A nuclear rotor with two frozen quasiparticles at spin 21: bounds from sums of squares

A rigid core with rotational constants a_k = 3, 4, 12 carries a fixed angular momentum j = (9/2, 0, 9/2). Its energy is Σ a_k (S_k − j_k)², less the constant 303.75. On the 43 states of S = 21, with [S_x, S_y] = iS_z,
H = 3 S_x² + 4 S_y² + 12 S_z² − 27 S_x − 108 S_z.
Bound the lowest eigenvalue E.

Bounds are rounded outwards (lower ones down, upper ones up). Gaps and percentages come from the printed numbers, unless stated otherwise.

A coherent state along the unit vector n has ⟨S_x²⟩ = 430.5 n_x² + 10.5, so ⟨H⟩ = 1291.5 n_x² + 1722 n_y² + 5166 n_z² − 567 n_x − 2268 n_z + 199.5. At n = (√0.9271, 0, 0.27), E ≤ 615.2. At the unrounded minimum the curvatures of ⟨H⟩/S are 69.06 and 369.8, so harmonic fluctuations would lower its 615.13 by (√369.8 − √69.06)²/4, to 585.32 (uncertified). With m the projection on the unrounded best n, the states m = 20 and 19 lie 219 and 431 above m = 21, and |⟨21|H|19⟩| ≈ 108. Mixing m ≥ 19 gives E ≤ 589.66, m ≥ 17 gives E ≤ 585.11, m ≥ 13 gives E ≤ 584.02 and m ≥ 5 gives E ≤ 583.96.

Berezin–Lieb. H is an integral over coherent-state projectors, which resolve the identity, of a function found by S_x → 22 n_x and S_x² → 22·22.5 n_x² − 11. So E is at least that function's minimum on the sphere. The function is 1485 n_x² + 1980 n_y² + 5940 n_z² − 594 n_x − 2376 n_z − 209. Adding −1188 (n² − 1) and completing squares, E ≥ −209 + 1188 − 297²/297 − 1188²/4752 ≥ 385.0.

Real squares. Adding −2.35 times the Casimir S_x² + S_y² + S_z² = 462 gives H − 1085.7 = 0.65 S_x² + 1.65 S_y² + 9.65 S_z² − 27 S_x − 108 S_z. Completing each square, E ≥ 1085.7 − 13.5²/0.65 − 54²/9.65 ≥ 503.1. Equality would need the sharp values S_x ≈ 20.8, S_y = 0 and S_z ≈ 5.60, against ΔS_y ΔS_z ≥ |⟨S_x⟩|/2 ≈ 10.4.

Complex squares are positive too, and bring in the commutators:
A = 0.58 S_x + 0.07 iS_y − 11.56, A†A = 0.3364 S_x² + 0.0049 S_y² − 13.4096 S_x − 0.0406 S_z + 133.6336,
B = 9.58 S_z − 3.88 iS_y − 53.965, B†B = 15.0544 S_y² + 91.7764 S_z² − 37.1704 S_x − 1033.9694 S_z + 2912.221225.
With −2.42 times the Casimir,
H − 1118.04 = 0.58 S_x² + 1.58 S_y² + 9.58 S_z² − 27 S_x − 108 S_z = A†A/0.58 + B†B/9.58 + r S_y² − 11.56²/0.58 − 53.965²/9.58,
where r = 1.58 − 0.07²/0.58 − 3.88²/9.58 ≈ 0.00011 > 0. So E ≥ 1118.04 − 11.56²/0.58 − 53.965²/9.58 ≥ 583.64.

Diagonalization gives E ≤ 583.9591, which is about 31.2 below the best coherent state's 615.13. Gaps are shares of that 31.2. The ground state's unrounded moments give ⟨A†A/0.58⟩ ≈ 0.30, ⟨B†B/9.58⟩ ≈ 0.0071 and ⟨r S_y²⟩ ≈ 0.0027. The harmonic estimate is too high by 4.4%. The best sums of squares of polynomials of degree d in the spin give these bounds, beside the (uncertified) moments of their dual solutions. Each row has its own certificate, which isn't printed, so d = 1 can beat the rounded squares above.
d | operators | E ≥ | gap | ⟨S_x²⟩ | ⟨S_y²⟩ | ⟨S_z²⟩ | ⟨S_x⟩ | ⟨S_z⟩ | time
1 | 4 | 583.6565 | 0.97% | 401.46 | 24.74 | 35.81 | 20.03 | 5.63 | 20 ms
2 | 9 | 583.9589 | 0.00064% | 401.69 | 24.45 | 35.85 | 20.02 | 5.63 | 50 ms
exact | – | 583.9590 | – | 401.69 | 24.45 | 35.85 | 20.02 | 5.63 | –

For other spins, with the linear terms multiplied by S/21, the energy, that scale and each method's gap are below. The row S = 21 uses the figures above, and the others unrounded ones.
S | E ≤ | scale | Berezin–Lieb | real squares | d = 1 | d = 2
5 | 56.3 | 7.73 | 659% | 242% | 3.0% | 0.11%
21/2 | 178.3 | 15.8 | 646% | 254% | 1.8% | ≤0.01%
21 | 584.0 | 31.2 | 638% | 259% | 0.97% | 0.00064%
42 | 2076.4 | 62.0 | 633% | 262% | 0.50% | ≤0.01%
84 | 7785.0 | 124 | 631% | 263% | 0.26% | ≤0.01%